Positive kernels for the spin-3/2 chain with XX couplings 1/r⁶

Each site n ∈ ℤ has a spin Sₙ of length 3/2 (ħ = 1), and

H = Σₙ Σᵣ J(r) (SˣₙSˣₙ₊ᵣ + SʸₙSʸₙ₊ᵣ),

with J(r) = 1/r⁶ for every r ≥ 1. Bound the ground-state energy per site, e, with no cut-off on the range.

Bounds are rounded outwards (lower ones down, upper ones up), and each term of a lower bound is rounded down. Gaps and percentages come from the printed numbers.

For a block of ℓ adjacent spins with total spin T, let Q(ℓ) = (Tˣ)² + (Tʸ)² ≥ 0. Summed over positions, it holds each pair at distance r < ℓ with weight 2(ℓ − r), and each [(Sˣₙ)² + (Sʸₙ)²] with weight ℓ. Since J = 1, 1/64, 1/729, 1/4096, 1/15625, 1/46656, … is convex, the numbers a(ℓ) = [J(ℓ − 1) − 2J(ℓ) + J(ℓ + 1)]/2 are positive: a(4) ≈ 0.000474, a(5) ≈ 0.0000688, a(6) ≈ 0.0000148, a(7) ≈ 4.12×10⁻⁶, …. Per site, the sum of a(ℓ)Q(ℓ) over ℓ ≥ 4 is ½G(0) [(Sˣₙ)² + (Sʸₙ)²] + Σᵣ G(r) [SˣₙSˣₙ₊ᵣ + SʸₙSʸₙ₊ᵣ], where G equals J for r ≥ 3 and continues inwards along a straight line, G(2) = 7463/2985984, G(1) = 1805/497664 and G(0) = 14197/2985984. G is called a positive kernel because this operator is nonnegative. Odd blocks have half-integer spin and Q ≥ 1/2, but the 0.00004 or so that this adds is left out here.

Taking that operator out of H leaves J − G = 495859/497664 at r = 1 and 39193/2985984 at r = 2, and the self-energy −(14197/5971968) [(Sˣₙ)² + (Sʸₙ)²]. This is the sum of the translates of

K = (495859/995328) (Sˣ₁Sˣ₂ + Sʸ₁Sʸ₂ + Sˣ₂Sˣ₃ + Sʸ₂Sʸ₃) + (39193/2985984) (Sˣ₁Sˣ₃ + Sʸ₁Sʸ₃) − (14197/17915904) [(Sˣ₁)² + (Sʸ₁)² + (Sˣ₂)² + (Sʸ₂)² + (Sˣ₃)² + (Sʸ₃)²],

and so at least K's lowest level per site. The sectors of K begin at −2.5106 for total Sᶻ = ±½ (12 states), −2.297 for ±3/2 (10), −1.818 for ±5/2 (6), −1.052 for ±7/2 (3) and −0.004 for ±9/2 (1). So e ≥ −2.5106.

A matrix-product state of bond dimension 24, with blocks of over 49 spins bounded piecewise by Cauchy–Schwarz, gives e ≤ −2.383. It has ⟨Q(4)⟩ = 2.24, ⟨Q(5)⟩ = 4.57, ⟨Q(6)⟩ = 3.18, ⟨Q(7)⟩ = 5.41 and ⟨Q(12)⟩ = 5.92. Its Σ a(ℓ)[⟨Q(ℓ)⟩ − min Q(ℓ)] over 4 ≤ ℓ ≤ 49 is 0.0014, which is 1% of the gap from −2.383 down to −2.5106.

Using only blocks with ℓ ≥ 6 gives G(0), …, G(4) ≈ 0.000277, 0.000234, 0.000192, 0.000149, 0.000107, so J − G ≈ 0.9998, 0.0154, 0.0012, 0.0001. Sharing each remaining term unevenly among its copies on five spins gives

K = 0.16 (Sˣ₁Sˣ₂ + Sʸ₁Sʸ₂) + 0.34 (Sˣ₂Sˣ₃ + Sʸ₂Sʸ₃) + 0.3398 (Sˣ₃Sˣ₄ + Sʸ₃Sʸ₄) + 0.16 (Sˣ₄Sˣ₅ + Sʸ₄Sʸ₅) + 0.02 (Sˣ₁Sˣ₃ + Sʸ₁Sʸ₃) − 0.0246 (Sˣ₂Sˣ₄ + Sʸ₂Sʸ₄) + 0.02 (Sˣ₃Sˣ₅ + Sʸ₃Sʸ₅) + 0.0006 (Sˣ₁Sˣ₄ + Sʸ₁Sʸ₄) + 0.0006 (Sˣ₂Sˣ₅ + Sʸ₂Sʸ₅) + 0.0001 (Sˣ₁Sˣ₅ + Sʸ₁Sʸ₅) + 0.02 [(Sˣ₁)² + (Sʸ₁)²] − 0.0401 [(Sˣ₃)² + (Sʸ₃)²] + 0.02 [(Sˣ₅)² + (Sʸ₅)²].

The lowest sectors of K begin at −2.4284 for total Sᶻ = ±½, −2.385 for ±3/2, −2.288 for ±5/2 and −2.113 for ±7/2. So e ≥ −2.4284 − 0.0006 (rounding of the couplings) = −2.429, leaving out the odd blocks' gain of about 2×10⁻⁶.

Below, couplings that fit in a cluster are bounded by minimizing over density matrices with equal left and right marginals. The longer ones are each set to their least value, about −2.803 J(r), or absorbed in a kernel that equals J at those distances. It is the straight line, or an optimized one that may hold any squares of weighted sums of 25 adjacent spins and reweight the odd blocks. A gap is the distance to −2.383 as a fraction of |e| ≈ 2.383.

spins | ΣJ beyond the cluster | bond by bond | gap | straight line | gap | optimized | gap | its time
3 | 0.0017 | −2.503 | 5.0% | −2.503 | 5.0% | −2.502 | 5.0% | 0.1 s
4 | 0.00035 | −2.462 | 3.3% | −2.461 | 3.3% | −2.461 | 3.3% | 0.4 s
5 | 0.00010 | −2.428 | 1.9% | −2.428 | 1.9% | −2.428 | 1.9% | 22 s

Altogether −2.428 ≤ e ≤ −2.383. The lower bound comes from the table's optimized entry for five spins, by a separate certificate that is not printed. On five spins the treatment of the far bonds hardly matters. The kernels there, and the uncertified means of SˣₙSˣₙ₊ᵣ + SʸₙSʸₙ₊ᵣ, are:

r | J | straight-line G | optimized G | mean with the optimized G | in the trial state
0 | – | 0.000277 | 0.000127 | – | –
1 | 1.0 | 0.000234 | 0.000054 | −2.460 | −2.415
2 | 0.016 | 0.000192 | 0.000026 | 2.253 | 2.150
3 | 0.0014 | 0.000149 | 0.000021 | −2.239 | −2.018
4 | 0.00024 | 0.000107 | 0.000035 | 2.383 | 1.930